# Bounds from the two-particle reduced Hamiltonian: the π and unpaired electrons of the radical cation of ethanimine with its C1–C2 bond stretched to 2.70 Å

C₂H₅N⁺, the radical cation of ethanimine (SMILES CC=N, with its heavy atoms numbered from the left), with its C1–C2 bond stretched from 1.47 to 2.70 Å. Its heavy atoms lie in the xy plane. Bond lengths in Å: C2–N 1.22. We keep 3 electrons in 3 localized ROHF/6-31G orbitals of the doublet, and freeze the other 20. Filled in the mean field: 1 = πz(C2–N). Half filled: 2 = sp(C1) + sp(C2) − p(N). Empty: 3 = πz*(C2–N).

H = Σ h_pq E_pq + ½ Σ (pq|rs) (E_pq E_rs − δ_qr E_ps), where E_pq = a†_p↑ a_q↑ + a†_p↓ a_q↓. It is defined by these rounded integrals, in units of 5 millihartree, with h_pq = h_qp and (pq|rs) = (qp|rs) = (rs|pq). Any others are zero.
h11 = −307, h22 = −214, h33 = −236, h13 = 9
(11|11) = 106, (11|22) = 49, (11|33) = 102, (22|22) = 82, (22|33) = 53, (33|33) = 108
(12|12) = 1, (13|13) = 32, (23|23) = 1
(11|13) = −12, (22|13) = 3, (33|13) = 1

Proved bounds are rounded outwards, and the gaps between them come from the printed numbers. Means, estimates and other approximate numbers below are rounded one at a time, so a list of them can miss its exact total in the last digit, and one that shows as zero may just be small. The bounds and gains that are used to compare choices come from unrounded coefficients, so a proof with rounded ones can differ from them. Choices that are combined are tuned again together, so their gains do not simply add.

The aim is to bound the lowest energy E of 3 electrons from below, with a proof that diagonalizes only a two-particle matrix.

## A trial state

H is small enough to diagonalize numerically, so we use the ground state and its energy to choose a short trial state, allowing up to nine configurations and 36 determinants in all. For an upper bound, mix these configurations, where |2↑0⟩ means a†_1↑ a†_1↓ a†_2↑ acting on the vacuum, and so on:
φ1 = |2↑0⟩
φ2 = |0↑2⟩
The determinant |2↑0⟩ has the energy −2·307 − 214 + 106 + 2·49 − 1 = −625. By the Slater–Condon rules, the lower triangle of ⟨φi|H + 625|φj⟩ is
φ1: 0
φ2: 32, 152
Take ψ = 10 φ1 − 2 φ2. Then ⟨ψ|H + 625|ψ⟩ = −672 and ⟨ψ|ψ⟩ = 104, so E ≤ −625 − 672/104 ≤ −631.46.

## Putting every pair in the lowest pair state

Each of N particles belongs to N − 1 pairs, so H is the sum over all pairs of M/(N − 1), where M = h(1) + h(2) + (N − 1) v(1, 2) is Coleman's reduced Hamiltonian for two particles, and v is the repulsion. If M's lowest eigenvalue is m, then M − m is a sum of projectors on pair states, each of which contributes the square of an operator that removes a pair. There are N(N − 1)/2 pairs, so E ≥ N m/2.

Write s12 for the singlet pair state of orbitals 1 and 2, t12 for their triplets, and so on. The diagonal of M is 2 h_pp + (N − 1)(pp|pp) for s_pp, and h_pp + h_qq + (N − 1)((pp|qq) ± (pq|pq)) for s_pq and t_pq. All eigenvalues below include the off-diagonal elements too, and were bounded in exact arithmetic.

With N = 3 electrons, the diagonal is
s11 −402, s12 −421, s13 −275, s22 −264, s23 −342, s33 −256
t12 −425, t13 −403, t23 −346
Its lowest singlet and triplet eigenvalues are at least −430.24 and −427.76, so E ≥ −1.5·430.24 = −645.36.

The same can be done with the 3 holes. The completely filled state has the energy −470. Holes repel each other as electrons do, and their one-particle matrix is minus the Fock matrix of that state, h′_pq = −h_pq − Σ_r (2 (pq|rr) − (pr|rq)):
h′11 = −68, h′22 = −70, h′33 = −149, h′13 = −4

With N = 3 holes, the diagonal is
s11 76, s12 −38, s13 51, s22 24, s23 −111, s33 −82
t12 −42, t13 −77, t23 −115
Its lowest singlet and triplet eigenvalues are at least −111.06 and −115.06, so E ≥ −470 − 1.5·115.06 = −642.59.

Holes do better, so go on with holes. The bound is still about 11.1 below the upper bound.

## Limits on how the pairs can be distributed

From now on let s12 and t12 also stand for the mean numbers of hole pairs in those states, and n1 for the mean number of holes in orbital 1. Counting pairs gives 2 n1 = 2 s11 + Σ_q (s1q + t1q), over q ≠ 1. The bound lets all 3 pairs sit in one state, which fermions can't do. None of these quantities can be negative:
- 1.5 − Σ s, summed over all singlet states, which is half the excess of the total spin squared over its least value.
- 1 − n_p + s_pp, 2 − n_p − n_q + 2 s_pq and 6 − 3 n_p − 3 n_q + 2 t_pq, from squaring the operators that add a pair of holes (the D condition).
- n_p − 2 s_pp, n_p + s_pq − t_pq and 3 n_p − 3 s_pq − t_pq, from squaring the operators that flip a spin in p, or move a particle from p to q without or with a spin matrix (the G condition).
Subtracting any positive multiples of them from H only lowers it, and changes only the diagonal of M and a constant. Subtracting x s_pq or x t_pq lowers that element by 2x, and subtracting x n_p lowers each element by x for each of its particles in p.

Optimizing all 25 quantities together shows that they could raise the bound to about −633.57 (computed, not proved), and we look for a short proof that comes close to that. We add a few quantities at a time, and stop when the rest would close little of the gap to the upper bound.

## Round 1

The bound so far would be reached by about these numbers of pairs, after sharing out any under 0.1 among the rest:
t23 = 3
They imply n ≈ (0.00, 1.50, 1.50), against (0.08, 1.00, 1.92) in ψ. By itself a quantity can help only if it is negative for these numbers, and it can be used most heavily if it is nearly zero in ψ. Each table has a selection of the quantities not yet subtracted. Of those that are clearly negative, it has up to seven that are most negative compared with their effect on M, and any with Σ s. Of those that are clearly positive, it has the one that is smallest in ψ. The last column is what each quantity would add alone, with the best multiples (computed, not proved).

| quantity | for these numbers | in ψ | gain |
| --- | --- | --- | --- |
| 1.5 − Σ s | 1.50 | 0.00 | 0.0 |
| 1 − n2 + s22 | −0.50 | 0.00 | 4.8 |
| 1 − n3 + s33 | −0.50 | 0.04 | 4.8 |
| 2 − n2 − n3 + 2 s23 | −1.00 | 0.04 | 1.0 |
| n2 + s23 − t23 | −1.50 | 0.04 | 1.5 |
| n3 + s23 − t23 | −1.50 | 0.96 | 1.5 |

Optimizing these together, and leaving out those that add little, leads us to subtract
8.7(1 − n3 + s33) + (n2 + s23 − t23)

This leaves the constant 8.7 to pay, and the diagonal of M becomes
s11 76, s12 −39, s13 59.7, s22 22, s23 −105.3, s33 −82
t12 −43, t13 −68.3, t23 −105.3
Its lowest singlet and triplet eigenvalues are at least −105.39 and −105.37, so E ≥ −470 − 1.5·105.39 − 8.7 = −636.785.

## Round 2

The bound so far would be reached by about these numbers of pairs, after sharing out any under 0.1 among the rest:
s11 = 0.12, s23 = 0.5, s33 = 0.88, t23 = 1.5
They imply n ≈ (0.12, 1.00, 1.88).

| quantity | for these numbers | in ψ | gain |
| --- | --- | --- | --- |
| n1 − 2 s11 | −0.12 | 0.00 | 3.1 |
| n3 − 2 s33 | 0.12 | 0.00 | 0.0 |

Optimizing these together with the ones subtracted earlier, and leaving out those that add little, leads us to subtract, in all,
37.1(n1 − 2 s11) + 15.3(1 − n3 + s33) + (n2 + s23 − t23)

This leaves the constant 15.3 to pay, and the diagonal of M becomes
s11 150.2, s12 −76.1, s13 29.2, s22 22, s23 −98.7, s33 −82
t12 −80.1, t13 −98.8, t23 −98.7
Its lowest singlet and triplet eigenvalues are at least −98.91 and −98.92, so E ≥ −470 − 1.5·98.92 − 15.3 = −633.68.

## Where the slack is

As we saw, all the quantities together give about −633.57. They only change the diagonal of M. The full D, Q and G conditions, whose squares also mix different orbitals, would give about −631.62 with the same limit on the spin (both computed, not proved).

The lower bound is at most 2.22 below the upper bound. Evaluating each nonnegative part in ψ shows where that slack lies.

| part | slack |
| --- | --- |
| 37.1(n1 − 2 s11) | 0.00 |
| 15.3(1 − n3 + s33) | 0.59 |
| (n2 + s23 − t23) | 0.04 |
| the pairs above the lowest eigenvalue of M | 1.59 |

## Result

So −633.68 ≤ E ≤ −631.46 is proved for this Hamiltonian. The window is 2.22 wide (about 11 millihartree). Diagonalizing in floating point gives E ≈ −631.59, which isn't part of the proof.

# The same method for 6 electrons in 5 orbitals of the molecule CC1=[SiH]C1 with its C4–H9 and C4–H10 bonds stretched to 2.30 Å

The molecule C₃H₆Si (SMILES CC1=[SiH]C1, with its heavy atoms numbered from the left), with its C4–H9 and C4–H10 bonds stretched from 1.09 to 2.30 Å. Bond lengths in Å: Si–C4 1.89. We keep 6 electrons in 5 localized RHF/6-31G orbitals, and freeze the other 32. Filled in the mean field: 1 = σ(C4–H10), 2 = σ(Si–C4), 3 = σ(H9–C4–H10). Empty: 4 = σ*(H9–C4–H10), 5 = σ*(Si–C4). Only the repulsion integrals that round to at least 20 millihartree in size are kept, and the mean field of the others is included in h.

H = Σ h_pq E_pq + ½ Σ (pq|rs) (E_pq E_rs − δ_qr E_ps), where E_pq = a†_p↑ a_q↑ + a†_p↓ a_q↓. It is defined by these rounded integrals, in units of 5 millihartree, with h_pq = h_qp and (pq|rs) = (qp|rs) = (rs|pq). Any others are zero.
h11 = −468, h22 = −419, h33 = −328, h44 = −336, h55 = −302, h12 = −44, h13 = −6, h14 = 54, h15 = 28, h23 = 4, h24 = −40, h25 = 58, h34 = 13, h45 = 3
(11|11) = 96, (11|22) = 78, (11|33) = 60, (11|44) = 73, (11|55) = 71, (22|22) = 86, (22|33) = 50, (22|44) = 58, (22|55) = 80, (33|33) = 67, (33|44) = 66, (33|55) = 44, (44|44) = 76, (44|55) = 50, (55|55) = 83
(12|12) = 13, (13|13) = 11, (14|14) = 16, (15|15) = 8, (23|23) = 4, (24|24) = 8, (25|25) = 18, (34|34) = 23
(11|12) = 4, (11|14) = −21, (11|15) = −11, (11|24) = 11, (11|25) = −20, (11|34) = −6, (11|45) = −5, (22|12) = 13, (22|14) = −11, (22|15) = −9, (22|24) = 11, (22|25) = −8, (22|34) = −6, (22|45) = −5, (33|13) = 5, (33|25) = −9, (33|34) = 8, (44|12) = −6, (44|14) = −6, (44|25) = −13, (55|12) = 15, (55|14) = −11, (55|15) = −10, (55|23) = −4, (55|24) = 12, (55|25) = −4, (55|45) = −5
(12|15) = −7, (13|23) = −5, (13|34) = 11, (14|24) = −9, (14|25) = 7, (14|45) = 4, (15|25) = 7, (23|24) = −4, (23|34) = −7, (24|25) = −4, (24|45) = −4, (25|45) = 4

The aim is to bound the lowest energy E of 6 electrons from below, with a proof that diagonalizes only a two-particle matrix.

## A trial state

H is small enough to diagonalize numerically, so we use the ground state and its energy to choose a short trial state, allowing up to nine configurations and 36 determinants in all. For an upper bound, mix these configurations, where |↑↓220⟩ means a†_1↑ a†_2↓ a†_3↑ a†_3↓ a†_4↑ a†_4↓ acting on the vacuum, and so on:
φ1 = |22200⟩
φ2 = |22020⟩
φ3 = |20202⟩
φ4 = |02220⟩
φ5 = |↑↓220⟩ − |↓↑220⟩
φ6 = |20220⟩
φ7 = |↑↑2↓↓⟩ − |↑↓2↓↑⟩ − |↓↑2↑↓⟩ + |↓↓2↑↑⟩
φ8 = |↑↓202⟩ − |↓↑202⟩
φ9 = |220↑↓⟩ − |220↓↑⟩
The determinant |22200⟩ has the energy −2·468 − 2·419 − 2·328 + 96 + 86 + 67 + 4·78 + 4·60 + 4·50 − 2·13 − 2·11 − 2·4 = −1485. By the Slater–Condon rules, the lower triangle of ⟨φi|H + 1485|φj⟩ is
φ1: 0
φ2: 23, 59
φ3: 18, 0, 197
φ4: 16, 11, 0, 174
φ5: 18, 10, 0, −58, 330
φ6: 8, 4, 0, 13, −76, 156
φ7: −28, 0, −28, −28, −22, 0, 810
φ8: −14, 0, −24, 0, 0, 0, −8, 472
φ9: 0, −26, 0, 0, 0, 0, 10, 0, 210
Take ψ = 50 φ1 − 15 φ2 − 4 φ3 − 4 φ4 − 3 φ5 − 3 φ6 + φ7 + φ8 − 2 φ9. Then ⟨ψ|H + 1485|ψ⟩ = −35105 and ⟨ψ|ψ⟩ = 2798, so E ≤ −1485 − 35105/2798 ≤ −1497.54.

## Putting every pair in the lowest pair state

All eigenvalues below include the off-diagonal elements too, and were bounded in exact arithmetic.

With N = 6 electrons, the diagonal is
s11 −456, s12 −432, s13 −441, s14 −359, s15 −375, s22 −408, s23 −477, s24 −425, s25 −231, s33 −321, s34 −219, s35 −410, s44 −292, s45 −388, s55 −189
t12 −562, t13 −551, t14 −519, t15 −455, t23 −517, t24 −505, t25 −411, t34 −449, t35 −410, t45 −388
Its lowest singlet and triplet eigenvalues are at least −598.81 and −585.09, so E ≥ −3·598.81 = −1796.43.

The same can be done with the 4 holes. The completely filled state has the energy −980. Holes repel each other as electrons do, and their one-particle matrix is minus the Fock matrix of that state, h′_pq = −h_pq − Σ_r (2 (pq|rr) − (pr|rq)):
h′11 = −144, h′22 = −156, h′33 = −141, h′44 = −187, h′55 = −245, h′12 = 2, h′13 = 1, h′14 = 28, h′15 = 15, h′23 = 4, h′24 = −20, h′25 = 27, h′34 = −1, h′45 = 18

With N = 4 holes, the diagonal is
s11 0, s12 −27, s13 −72, s14 −64, s15 −152, s22 −54, s23 −135, s24 −145, s25 −107, s33 −81, s34 −61, s35 −254, s44 −146, s45 −282, s55 −241
t12 −105, t13 −138, t14 −160, t15 −200, t23 −159, t24 −193, t25 −215, t34 −199, t35 −254, t45 −282
Its lowest singlet and triplet eigenvalues are at least −303.51 and −285.07, so E ≥ −980 − 2·303.51 = −1587.02.

Holes do better, so go on with holes. The bound is still about 89.5 below the upper bound.

## Limits on how the pairs can be distributed

From now on let s12 and t12 also stand for the mean numbers of hole pairs in those states, and n1 for the mean number of holes in orbital 1. Counting pairs gives 3 n1 = 2 s11 + Σ_q (s1q + t1q), over q ≠ 1. The bound lets all 6 pairs sit in one state, which fermions can't do. None of these quantities can be negative:
- 3 − Σ s, summed over all singlet states, which is half the excess of the total spin squared over its least value.
- 1 − n_p + s_pp, 2 − n_p − n_q + 2 s_pq and 6 − 3 n_p − 3 n_q + 2 t_pq, from squaring the operators that add a pair of holes (the D condition).
- n_p − 2 s_pp, n_p + s_pq − t_pq and 3 n_p − 3 s_pq − t_pq, from squaring the operators that flip a spin in p, or move a particle from p to q without or with a spin matrix (the G condition).
Subtracting x s_pq or x t_pq lowers that element by 3x, and subtracting x n_p lowers each element by x for each of its particles in p.

Optimizing all 71 quantities together shows that they could raise the bound to about −1538.82 (computed, not proved), and we look for a short proof that comes close to that.

## Round 1

The bound so far would be reached by about these numbers of pairs, after sharing out any under 0.1 among the rest:
s25 = 0.23, s44 = 0.37, s45 = 5.4
They imply n ≈ (0.00, 0.08, 0.00, 2.05, 1.88), against (0.02, 0.03, 0.17, 1.80, 1.98) in ψ. That puts more than two holes in orbital 4. The last column is what each quantity would add alone, with the best multiples (computed, not proved).

| quantity | for these numbers | in ψ | gain |
| --- | --- | --- | --- |
| 3 − Σ s | −3.00 | 0.00 | 18.4 |
| 1 − n4 + s44 | −0.68 | 0.10 | 10.5 |
| n4 − 2 s44 | 1.31 | 0.00 | 0.0 |
| 1 − n5 + s55 | −0.88 | 0.01 | 13.4 |
| 3 n2 − 3 s25 − t25 | −0.46 | 0.04 | 0.4 |
| 6 − 3 n4 − 3 n5 + 2 t45 | −5.77 | 0.00 | 17.3 |
| 3 n4 − 3 s45 − t45 | −10.06 | 0.04 | 36.8 |
| 3 n5 − 3 s45 − t45 | −10.57 | 0.58 | 27.6 |

Optimizing these together, and leaving out those that add little, leads us to subtract
7.8(1 − n4 + s44) + 6.8(3 n2 − 3 s25 − t25) + 6.5(3 n4 − 3 s45 − t45)

This leaves the constant 7.8 to pay, and the diagonal of M becomes
s11 0, s12 −47.4, s13 −72, s14 −75.7, s15 −152, s22 −94.8, s23 −155.4, s24 −177.1, s25 −66.2, s33 −81, s34 −72.7, s35 −254, s44 −192.8, s45 −235.2, s55 −241
t12 −125.4, t13 −138, t14 −171.7, t15 −200, t23 −179.4, t24 −225.1, t25 −215, t34 −210.7, t35 −254, t45 −274.2
Its lowest singlet and triplet eigenvalues are at least −277.86 and −277.86, so E ≥ −980 − 2·277.86 − 7.8 = −1543.52.

## Where the slack is

As we saw, all the quantities together give about −1538.82. They only change the diagonal of M. The full D, Q and G conditions, whose squares also mix different orbitals, would give about −1499.72 with the same limit on the spin (both computed, not proved).

The lower bound is at most 45.98 below the upper bound.

| part | slack |
| --- | --- |
| 7.8(1 − n4 + s44) | 0.75 |
| 6.8(3 n2 − 3 s25 − t25) | 0.25 |
| 6.5(3 n4 − 3 s45 − t45) | 0.26 |
| the pairs above the lowest eigenvalue of M | 44.71 |
| rounding of the total and of the rows above | 0.01 |

## Result

So −1543.52 ≤ E ≤ −1497.54 is proved for this Hamiltonian. The window is 45.98 wide (about 230 millihartree). Diagonalizing in floating point gives E ≈ −1498.93, which isn't part of the proof.

# The same method for 6 electrons in 5 orbitals of the molecule CC1=[SiH]C1 with its C4–H9 and C4–H10 bonds stretched to 2.85 Å

The molecule C₃H₆Si (SMILES CC1=[SiH]C1, with its heavy atoms numbered from the left), with its C4–H9 and C4–H10 bonds stretched from 1.09 to 2.85 Å. Bond lengths in Å: Si–C4 1.89. We keep 6 electrons in 5 localized RHF/6-31G orbitals, and freeze the other 32. Filled in the mean field: 1 = s(C4), 2 = σ(Si–C4), 3 = s(H9) − s(H10). Empty: 4 = σ*(H9–C4–H10), 5 = σ*(Si–C4). Only the repulsion integrals that round to at least 20 millihartree in size are kept, and the mean field of the others is included in h.

H = Σ h_pq E_pq + ½ Σ (pq|rs) (E_pq E_rs − δ_qr E_ps), where E_pq = a†_p↑ a_q↑ + a†_p↓ a_q↓. It is defined by these rounded integrals, in units of 5 millihartree, with h_pq = h_qp and (pq|rs) = (qp|rs) = (rs|pq). Any others are zero.
h11 = −439, h22 = −417, h33 = −268, h44 = −285, h55 = −293, h12 = −40, h14 = 49, h15 = 18, h23 = 1, h24 = −24, h25 = 61, h45 = 13
(11|11) = 104, (11|22) = 76, (11|33) = 46, (11|44) = 57, (11|55) = 72, (22|22) = 97, (22|33) = 36, (22|44) = 44, (22|55) = 87, (33|33) = 64, (33|44) = 65, (33|55) = 33, (44|44) = 69, (44|55) = 40, (55|55) = 84
(12|12) = 8, (13|13) = 7, (14|14) = 13, (15|15) = 7, (24|24) = 4, (25|25) = 22, (34|34) = 36
(11|14) = −24, (11|24) = 8, (11|25) = −24, (11|45) = −8, (22|12) = 13, (22|14) = −12, (22|15) = −9, (22|24) = 11, (22|25) = −10, (22|45) = −4, (33|14) = 7, (33|24) = −6, (33|25) = −5, (44|24) = −4, (44|25) = −9, (55|12) = 10, (55|14) = −13, (55|15) = −8, (55|24) = 10, (55|25) = −8, (55|45) = −4
(12|15) = −7, (13|34) = 14, (14|24) = −6, (14|25) = 7, (14|45) = 4, (23|34) = −8, (25|45) = 4

The aim is to bound the lowest energy E of 6 electrons from below, with a proof that diagonalizes only a two-particle matrix.

## A trial state

H is small enough to diagonalize numerically, so we use the ground state and its energy to choose a short trial state, allowing up to nine configurations and 36 determinants in all. For an upper bound, mix these configurations, where |↑22↓0⟩ means a†_1↑ a†_2↑ a†_2↓ a†_3↑ a†_3↓ a†_4↓ acting on the vacuum, and so on:
φ1 = |22200⟩
φ2 = |22020⟩
φ3 = |↑22↓0⟩ − |↓22↑0⟩
φ4 = |20202⟩
φ5 = |2↑2↓0⟩ − |2↓2↑0⟩
φ6 = |20022⟩
φ7 = |220↑↓⟩ − |220↓↑⟩
φ8 = |↑↑2↓↓⟩ − |↑↓2↓↑⟩ − |↓↑2↑↓⟩ + |↓↓2↑↑⟩
φ9 = |2↑02↓⟩ − |2↓02↑⟩
The determinant |22200⟩ has the energy −2·439 − 2·417 − 2·268 + 104 + 97 + 64 + 4·76 + 4·46 + 4·36 − 2·8 − 2·7 = −1381. By the Slater–Condon rules, the lower triangle of ⟨φi|H + 1381|φj⟩ is
φ1: 0
φ2: 36, 27
φ3: 2, −28, 138
φ4: 22, 0, 0, 209
φ5: −2, 16, 30, 8, 124
φ6: 0, 22, 0, 36, 0, 240
φ7: 0, −22, 0, 0, 0, 0, 188
φ8: −28, 0, −46, −28, 2, 0, 0, 774
φ9: 0, −16, 0, 0, 0, −12, −2, 56, 304
Take ψ = 50 φ1 − 39 φ2 − 6 φ3 − 5 φ4 + 5 φ5 + 4 φ6 − 3 φ7 + φ8 − 2 φ9. Then ⟨ψ|H + 1381|ψ⟩ = −131214 and ⟨ψ|ψ⟩ = 4214, so E ≤ −1381 − 131214/4214 ≤ −1412.13.

## Putting every pair in the lowest pair state

All eigenvalues below include the off-diagonal elements too, and were bounded in exact arithmetic.

With N = 6 electrons, the diagonal is
s11 −358, s12 −436, s13 −442, s14 −374, s15 −337, s22 −349, s23 −505, s24 −462, s25 −165, s33 −216, s34 −48, s35 −396, s44 −225, s45 −378, s55 −166
t12 −516, t13 −512, t14 −504, t15 −407, t23 −505, t24 −502, t25 −385, t34 −408, t35 −396, t45 −378
Its lowest singlet and triplet eigenvalues are at least −562.51 and −557.61, so E ≥ −3·562.51 = −1687.53.

The same can be done with the 4 holes. The completely filled state has the energy −956. Holes repel each other as electrons do, and their one-particle matrix is minus the Fock matrix of that state, h′_pq = −h_pq − Σ_r (2 (pq|rr) − (pr|rq)):
h′11 = −132, h′22 = −132, h′33 = −113, h′44 = −143, h′55 = −226, h′12 = 1, h′14 = 25, h′15 = 12, h′23 = −1, h′24 = −11, h′25 = 26, h′45 = 15

With N = 4 holes, the diagonal is
s11 48, s12 −12, s13 −86, s14 −65, s15 −121, s22 27, s23 −137, s24 −131, s25 −31, s33 −34, s34 47, s35 −240, s44 −79, s45 −249, s55 −200
t12 −60, t13 −128, t14 −143, t15 −163, t23 −137, t24 −155, t25 −163, t34 −169, t35 −240, t45 −249
Its lowest singlet and triplet eigenvalues are at least −264.23 and −254.12, so E ≥ −956 − 2·264.23 = −1484.46.

Holes do better, so go on with holes. The bound is still about 72.3 below the upper bound.

## Limits on how the pairs can be distributed

From now on let s12 and t12 also stand for the mean numbers of hole pairs in those states, and n1 for the mean number of holes in orbital 1. Counting pairs gives 3 n1 = 2 s11 + Σ_q (s1q + t1q), over q ≠ 1. None of these quantities can be negative:
- 3 − Σ s, summed over all singlet states, which is half the excess of the total spin squared over its least value.
- 1 − n_p + s_pp, 2 − n_p − n_q + 2 s_pq and 6 − 3 n_p − 3 n_q + 2 t_pq, from squaring the operators that add a pair of holes (the D condition).
- n_p − 2 s_pp, n_p + s_pq − t_pq and 3 n_p − 3 s_pq − t_pq, from squaring the operators that flip a spin in p, or move a particle from p to q without or with a spin matrix (the G condition).
Subtracting x s_pq or x t_pq lowers that element by 3x, and subtracting x n_p lowers each element by x for each of its particles in p.

Optimizing all 71 quantities together shows that they could raise the bound to about −1440.31 (computed, not proved), and we look for a short proof that comes close to that.

## Round 1

The bound so far would be reached by about these numbers of pairs, after sharing out any under 0.1 among the rest:
s25 = 0.14, s44 = 0.19, s45 = 5.67
They imply n ≈ (0.00, 0.05, 0.00, 2.02, 1.94), against (0.02, 0.03, 0.74, 1.23, 1.97) in ψ. The last column is what each quantity would add alone, with the best multiples (computed, not proved).

| quantity | for these numbers | in ψ | gain |
| --- | --- | --- | --- |
| 3 − Σ s | −3.00 | 0.00 | 10.1 |
| 1 − n4 + s44 | −0.83 | 0.37 | 15.6 |
| 1 − n5 + s55 | −0.94 | 0.01 | 14.5 |
| n5 − 2 s55 | 1.94 | 0.01 | 0.0 |
| 3 n2 − 3 s25 − t25 | −0.28 | 0.06 | 1.0 |
| 6 − 3 n4 − 3 n5 + 2 t45 | −5.86 | 0.03 | 9.9 |
| 3 n4 − 3 s45 − t45 | −10.96 | 0.04 | 20.2 |
| 3 n5 − 3 s45 − t45 | −11.20 | 2.26 | 19.6 |

Optimizing these together, and leaving out those that add little, leads us to subtract
54.4(1 − n5 + s55) + 16.9(n5 − 2 s55) + 5.3(3 n4 − 3 s45 − t45)

This leaves the constant 54.4 to pay, and the diagonal of M becomes
s11 48, s12 −12, s13 −86, s14 −80.9, s15 −83.5, s22 27, s23 −137, s24 −146.9, s25 6.5, s33 −34, s34 31.1, s35 −202.5, s44 −110.8, s45 −179.7, s55 −186.8
t12 −60, t13 −128, t14 −158.9, t15 −125.5, t23 −137, t24 −170.9, t25 −125.5, t34 −184.9, t35 −202.5, t45 −211.5
Its lowest singlet and triplet eigenvalues are at least −217.07 and −217.08, so E ≥ −956 − 2·217.08 − 54.4 = −1444.56.

## Round 2

The bound so far would be reached by about these numbers of pairs, after sharing out any under 0.1 among the rest:
s22 = 0.15, s33 = 0.18, s44 = 0.53, s45 = 0.55, s55 = 1.04, t15 = 0.13, t45 = 3.42
They imply n ≈ (0.04, 0.10, 0.12, 1.68, 2.06).

| quantity | for these numbers | in ψ | gain |
| --- | --- | --- | --- |
| 3 − Σ s | 0.55 | 0.00 | 0.0 |
| n3 − 2 s33 | −0.24 | 0.00 | 0.5 |
| 1 − n4 + s44 | −0.15 | 0.37 | 0.5 |
| 6 − 3 n2 − 3 n5 + 2 t25 | −0.48 | 0.01 | 1.9 |
| 6 − 3 n3 − 3 n5 + 2 t35 | −0.54 | 0.04 | 0.4 |
| 2 − n4 − n5 + 2 s45 | −0.64 | 0.02 | 2.7 |
| n4 + s45 − t45 | −1.19 | 0.02 | 2.9 |
| n5 + s45 − t45 | −0.81 | 0.76 | 1.0 |

Optimizing these together with the ones subtracted earlier, and leaving out those that add little, leads us to subtract, in all,
13.3(1 − n5 + s55) + 1.7(6 − 3 n2 − 3 n5 + 2 t25) + 2.8(n4 + s45 − t45) + 7.6(3 n4 − 3 s45 − t45)

This leaves the constant 23.5 to pay, and the diagonal of M becomes
s11 48, s12 −6.9, s13 −86, s14 −90.6, s15 −102.6, s22 37.2, s23 −131.9, s24 −151.5, s25 −7.5, s33 −34, s34 21.4, s35 −221.6, s44 −130.2, s45 −196.2, s55 −203.1
t12 −54.9, t13 −128, t14 −168.6, t15 −144.6, t23 −131.9, t24 −175.5, t25 −149.7, t34 −194.6, t35 −221.6, t45 −225
Its lowest singlet and triplet eigenvalues are at least −230.91 and −230.9, so E ≥ −956 − 2·230.91 − 23.5 = −1441.32.

## Where the slack is

As we saw, all the quantities together give about −1440.31. They only change the diagonal of M. The full D, Q and G conditions, whose squares also mix different orbitals, would give about −1413.56 with the same limit on the spin (both computed, not proved).

The lower bound is at most 29.19 below the upper bound.

| part | slack |
| --- | --- |
| 13.3(1 − n5 + s55) | 0.13 |
| 1.7(6 − 3 n2 − 3 n5 + 2 t25) | 0.02 |
| 2.8(n4 + s45 − t45) | 0.06 |
| 7.6(3 n4 − 3 s45 − t45) | 0.28 |
| the pairs above the lowest eigenvalue of M | 28.69 |
| rounding of the total and of the rows above | 0.01 |

## Result

So −1441.32 ≤ E ≤ −1412.13 is proved for this Hamiltonian. The window is 29.19 wide (about 146 millihartree). Diagonalizing in floating point gives E ≈ −1412.87, which isn't part of the proof.